Cutting planes from counting electrons and coupling spins: H₆⁻ as a flat ring with equal angles and spacing 0.85 Å

H₆⁻, as a flat ring with equal angles and spacing 0.85 Å. We keep all 7 electrons, in 6 delocalized ROHF/6-31G orbitals of the doublet, named by their main parts. Filled in the mean field: 1 = s(H1) + s(H2) + s(H3) + s(H4) + s(H5) + s(H6), 2 = s(H1) + s(H2) − s(H3) − s(H4) − s(H5) + s(H6), 3 = s(H2) + s(H3) − s(H5) − s(H6). Half filled: 4 = s(H2) − s(H3) + s(H5) − s(H6). Empty: 5 = s(H1) − s(H2) − s(H3) + s(H4) − s(H5) − s(H6), 6 = s(H1) − s(H2) + s(H3) − s(H4) + s(H5) − s(H6).

H = Σ h_pq E_pq + ½ Σ (pq|rs)(E_pq E_rs − δ_qr E_ps), where E_pq = a_p†a_q + b_p†b_q, and a and b annihilate up and down electrons. Our bounds are for this finite model, defined by these rounded integrals, with h_pq = h_qp, (pq|rs) = (qp|rs) = (rs|pq) and all others zero. All energies are in millihartree.
h11 = −3005, h22 = −2511, h33 = −2508, h44 = −1709, h55 = −1960, h66 = −1338, h15 = 5, h26 = −10
(11|11) = 497, (11|22) = 454, (11|33) = 452, (11|44) = 358, (11|55) = 471, (11|66) = 483, (22|22) = 456, (22|33) = 393, (22|44) = 342, (22|55) = 462, (22|66) = 456, (33|33) = 456, (33|44) = 354, (33|55) = 421, (33|66) = 454, (44|44) = 322, (44|55) = 346, (44|66) = 366, (55|55) = 493, (55|66) = 485, (66|66) = 509
(12|12) = 126, (13|13) = 124, (14|14) = 35, (15|15) = 68, (16|16) = 48, (23|23) = 33, (24|24) = 55, (25|25) = 103, (26|26) = 61, (34|34) = 63, (35|35) = 78, (36|36) = 59, (45|45) = 12, (46|46) = 62, (56|56) = 146
(11|26) = 1, (22|15) = 45, (22|26) = 39, (33|15) = −46, (33|26) = −39, (44|15) = −11, (44|26) = −16, (55|15) = 33, (55|26) = 39, (66|15) = 1, (66|26) = 2
(12|16) = 2, (12|25) = 90, (12|34) = 72, (12|56) = 127, (13|24) = 72, (13|35) = −91, (13|46) = −81, (14|23) = 34, (14|36) = −40, (14|45) = −12, (15|26) = 60, (16|25) = 44, (16|34) = −26, (16|56) = 2, (23|36) = −39, (23|45) = −12, (24|35) = −46, (24|46) = −51, (25|34) = 28, (25|56) = 95, (34|56) = 74, (35|46) = 63, (36|45) = 23

How far can a lower bound on the energy E of the lowest doublet be raised by linear inequalities that can be derived by hand, with no new matrix conditions? The variational 2-RDM (two-electron reduced density matrix) lower bound, or bootstrap, is a semidefinite program. Its unknowns are the one- and two-body moments (expectation values), and it minimizes ⟨H⟩ under conditions that the true state meets. The moments that it finds, the minimizer, need not be those of any state. They can be taken real, and averaged over spin rotations and the changes of orbitals' signs that leave H unchanged. For an open shell, averaging over rotations makes the program smaller but the bound weaker. We start with the sum rules ⟨N⟩ = 7, ⟨E_pq N⟩ = 7⟨E_pq⟩ and ⟨S²⟩ = ¾, and with ⟨O†O⟩ ≥ 0 for every O that removes two electrons (the P condition), adds two (Q) or moves one (G). At each step we try several further conditions, and keep the cheapest that gains at least two thirds as much as the best.

For orbital 1, say, α1 = a1†a1, β1 = b1†b1, α1′ = 1 − α1, n1 = E11, m1 = 2 − n1, S1 is its spin, and z1, s1 and d1 project on zero, single and double occupation. A configuration lists the number of electrons in each orbital. The upper bound comes from a truncated configuration-interaction (CI) trial state, here CISD (up to two electrons moved from 222100), at −9797.181. Its main configurations, with their weights rounded down, are 222100 98.0%, 202120 0.52%, 211210 0.44%, 112111 0.23%, 220120 0.18%, 212101 0.14%. We build several such states with the help of full CI, which is affordable here, and pick one with a small error. Full CI also guides the search, by showing how much is left to gain. Numbers are computed in floating point unless they are called proved. Proved bounds are rounded outwards. Unproved energies and gains can be off by 1 in their last digit, as we round them so that they add up. Working uses the printed numbers, an expectation value given without working uses the unrounded moments, and a 0 may be a small number rounded.

Step 1. P, Q and G give −9806.659, which leaves a gap of 9.478. We show a few of the moments, rounded, in units of 10⁻⁴. We mostly pick ones that differ a lot from the trial state's, or that a test below depends on.
moment | meaning | trial state | minimizer
d6 | orbital 6 doubly occupied | 9 | 48
m3n5 | holes in orbital 3 times electrons in orbital 5 | 133 | 206
m3n6 | holes in orbital 3 times electrons in orbital 6 | 34 | 176
S1·S6 | spin correlation of orbital 1 and orbital 6 | 6 | 16
S4·S5 | spin correlation of orbital 4 and orbital 5 | −3 | 50
S4·S6 | spin correlation of orbital 4 and orbital 6 | −9 | −36
E63² | a pair from orbital 3 to orbital 6 | −371 | −919
Against the trial state, the minimizer changes the terms of H that move no electrons by +11.06. Among the others, it saves most on moving a pair from orbital 3 to orbital 6 (−3.23), then an electron from orbital 2 to orbital 6 (−3.15), then two electrons from orbitals 3 and 4 to orbitals 5 and 6 (−3.08).

To find the numbered tests, we scan thousands of simple inequalities at the minimizer, and pick a few that it breaks, favouring short ones with a large estimated gain. For contrast, we sometimes add one that it meets.

(1) The spin of orbital 1 can couple to orbital 6 only while that holds one electron, and S1·S6 is −¾ in a singlet and ¼ in a triplet. So S1·S6 ≤ ¼ s6.
⟨¼ s6 − S1·S6⟩ = ¼(21) − 16 = −10.75, which is impossible. The trial state gives 9.2. Mixing in 10.75/19.95 ≈ 54% of the trial state would repair it, so alone it can close at most that much of the gap.

(2) X = α5 + α6 − α3′ takes integer values, so X(X − 1) ≥ 0.
⟨½X(X − 1)⟩ = ⟨α3′ − α3′α5 − α3′α6 + α5α6⟩ = 69 − 65 − 44 + 25 = −15, which is impossible. The trial state gives 2.4.

(3) The spin of orbital 6 can't pair fully with orbitals 4 and 5 at once. They have spin j ≤ 1, and its product with a spin ½ is at least −(j + 1)/2. So S6·(S4 + S5) ≥ −s6.
⟨s6 + S4·S6 + S5·S6⟩ = 21 + (−36) + (−21) = −36, which is impossible. The trial state gives 28.1. So alone it can close at most 36/64.1 ≈ 56% of the gap.

A condition's cost is its number of Lagrange multipliers: one for an equation or inequality, and r(r + 1)/2 for each spin block with r rows, which makes 2034 for P, Q and G. Its gain is the rise in the bound when we add it and solve again.
condition | cost | gain
(1) alone | 1 | 0.329
(2) alone | 1 | 0.188
(3) alone | 1 | 0.416
(2) for every choice of orbitals | 20 | 0.188
(1) for every choice of orbitals | 30 | 0.544
(3) for every choice of orbitals | 60 | 0.416
We keep (3) alone, and the gap falls to 9.062.

Step 2. The unit is now 10⁻⁵.
moment | meaning | trial state | minimizer
m1m3 | holes in orbital 1 times holes in orbital 3 | 55 | 1053
m3n6 | holes in orbital 3 times electrons in orbital 6 | 344 | 1770
S4·S5 | spin correlation of orbital 4 and orbital 5 | −34 | 439
E31² | a pair from orbital 1 to orbital 3 | 288 | 405
E41E63 | electrons from orbital 1 to orbital 4 and from orbital 3 to orbital 6 | 2593 | 6570

(4) An orbital that is empty or doubly occupied acts as a spin ½ (Anderson's pseudospin), which adding a pair flips. W = ¼[(n1 − 1)(n3 − 1) + (E13² + E31²)] is a product of the pseudospins of orbitals 1 and 3. It is ¼ or −¾ if neither is singly occupied, and otherwise 0. So W ≤ ¼(1 − s3).
⟨¼(1 − s3) − W⟩ = ⟨¼ m1 + ½ z3 − ¼ m1m3 − ½ E31²⟩ = ¼(826) + ½(365) − ¼(1053) − ½(405) ≈ −77, which is impossible. The trial state gives 84. So alone it can close at most 77/161 ≈ 48% of the gap.

(5) X = β3′ + β4 + α5 − α3′ − β5 takes integer values, so X(X − 1) ≥ 0.
⟨½X(X − 1)⟩ = ⟨α3′ + β5 − α3′β3′ − α3′β4 + β3′β4 − α3′α5 + β3′α5 + α3′β5 − β3′β5 + β4α5 − β4β5 − α5β5⟩ = 691 + 1425 − 365 − 521 + 534 − 639 + 345 + 345 − 639 + 759 − 1051 − 1048 = −164, which is impossible. The trial state gives 268. So alone it can close at most 164/432 ≈ 38% of the gap.

(6) W = S3·S5 − 3 S4·S5 vanishes unless orbital 5 has an unpaired electron. If only orbital 3 has one too, W ≥ −¾, and if only 4 has, W ≥ −¾. If both have, W is −½ in the quartet and ½ ± ½√13 in the doublets. So, rounding down, W ≥ −(11/8) s5.
⟨(11/8) s5 + S3·S5 − 3 S4·S5⟩ = (11/8)(754) + (−442) − 3(439) ≈ −722, which is impossible. The trial state gives 919. So alone it can close at most 722/1641 ≈ 44% of the gap.

(7) Let T = S3 + S5 + S6, the spin of orbitals 3, 5 and 6, and X = s5 − s3 − s6. If just 5 is singly occupied, X = 1 and a spin is left over, so T² ≥ ¾. Otherwise X ≤ 0. So T² ≥ ¾X.
⟨T² − ¾X⟩ = ⟨(3/2) s3 + (3/2) s6 + 2 S3·S5 + 2 S3·S6 + 2 S5·S6⟩ = (3/2)(652) + (3/2)(473) + 2(−442) + 2(−33) + 2(−192) = 353.5, so it holds. The trial state gives 673.

A triangle inequality says that the probabilities of an occupation pattern on three spin orbitals and of its opposite have a nonnegative sum.
condition | cost | gain
(4) alone | 1 | 0.080
(5) alone | 1 | 0.124
(6) alone | 1 | 0.126
(1) alone | 1 | 0.099
(4) for every choice of orbitals | 30 | 0.085
(1) for every choice of orbitals | 30 | 0.286
(5) for every choice of orbitals | 60 | 0.124
(7) for every choice of orbitals | 60 | 0.000
(6) for every choice of orbitals | 120 | 0.206
all triangle inequalities | 440 | 0.235
We keep (1) for every choice of orbitals, and the gap falls to 8.776.

Step 3. The unit is now 10⁻⁴.
moment | meaning | trial state | minimizer
z3 | orbital 3 empty | 22 | 36
m1m3 | holes in orbital 1 times holes in orbital 3 | 6 | 106
m3n6 | holes in orbital 3 times electrons in orbital 6 | 34 | 178
S4·S5 | spin correlation of orbital 4 and orbital 5 | −3 | 26
E53E64 | electrons from orbital 3 to orbital 5 and from orbital 4 to orbital 6 | −498 | −794

(8) W = ¼[(n1 − 1)(n3 − 1) + (E13² + E31²)] is a product of the pseudospins of orbitals 1 and 3. It is ¼ or −¾ if neither is singly occupied, and otherwise 0. So W ≤ ¼(1 − s1).
⟨¼(1 − s1) − W⟩ = ⟨¼ m3 + ½ z1 − ¼ m1m3 − ½ E31²⟩ = ¼(140) + ½(15) − ¼(106) − ½(38) = −3, which is impossible. The trial state gives 16.1. So alone it can close at most 3/19.1 ≈ 16% of the gap.

(9) Let F be the part of H on orbitals 1 and 3, with the mean field of electrons outside (2 in orbital 2, 1 in orbital 4), which makes h11 = −1882.5, h33 = −1432.5 and h13 = 0.
Diagonalizing it for each number of electrons and spin that can occur there, and rounding down to eighths, shows that F is at least: (0, 0) 0, (1, ½) −1882.5, (2, 0) −3285.625, (2, 1) −2987, (3, ½) −3920.5, (4, 0) −4117.
With X = n1 + n3 − 4 and T = S1 + S3, it follows that F ≥ L = −4117.25 + 266 X + 321 X² + 189 T². This is a subsystem constraint.
As plain numbers, the minimizer has ⟨F⟩ = −4102.49, ⟨X⟩ = −0.0219, ⟨X²⟩ = 0.0533 and ⟨T²⟩ = 0.009, so ⟨F − L⟩ = −4102.49 + 4117.25 − 266(−0.0219) − 321(0.0533) − 189(0.009) ≈ 1.78, so it holds. The trial state gives 3.18.

(10) W = 3 S3·S5 − 5 S2·S3 vanishes unless orbital 3 has an unpaired electron. If only orbital 5 has one too, W ≥ −9/4, and if only 2 has, W ≥ −5/4. If both have, W is −½ in the quartet and −3 or 4 in the doublets. So W ≥ −3 s3.
⟨3 s3 + 3 S3·S5 − 5 S2·S3⟩ = 3(68) + 3(−55) − 5(17) = −46, which is impossible. The trial state gives 35. So alone it can close at most 46/81 ≈ 57% of the gap.

condition | cost | gain
(8) alone | 1 | 0.022
(10) alone | 1 | 0.047
(8) for every choice of orbitals | 30 | 0.119
(10) for every choice of orbitals | 120 | 0.047
(6) for every choice of orbitals | 120 | 0.013
all triangle inequalities | 440 | 0.313
We keep all triangle inequalities, and the gap falls to 8.463.

One more scan finds no promising inequality that differs much from the earlier tests, so we stop.

Erdahl's T1 condition is ⟨O†O + OO†⟩ ≥ 0 for any sum O of products of three annihilators. The three-body terms cancel. T2 is like T1, but for products of a creator followed by two annihilators. T2′ extends T2 by letting each of its two squares add its own single annihilators, on any of the same orbitals, to O.
These three additions cost 471, and close 11% of the gap. Leaving out each addition in turn would lose 0.048, 0.364 and 0.313. For comparison, P, Q and G would leave 4.638 with all of T1 at a cost of 2695, or 0.706 with all of T2′ at a cost of 30201. On top of all of T2′, our inequalities would add next to nothing.

For the member of the multiplet with Sz = S, which S₊ annihilates, instead of the average over rotations, P, Q and G alone would cost 5772 and leave an energy gap of 4.322.

For the conditions that we kept, the Lagrange multipliers write H as a constant plus terms with nonnegative expectation values (a sum-of-squares certificate, too long to print). Rounding them and the trial state, checking in exact arithmetic and rounding the result outwards proves −9805.644 ≤ E ≤ −9797.180.
Evaluating the certificate in the trial state shows where the remaining gap is, rounded so as to add up: 0.468 in P, 1.609 in Q, 5.562 in G, 0.227 in (3), 0.522 in (1) for every choice of orbitals and 0.075 in all triangle inequalities. Full CI gives −9797.633, so 0.452 of the gap is the trial state's own error.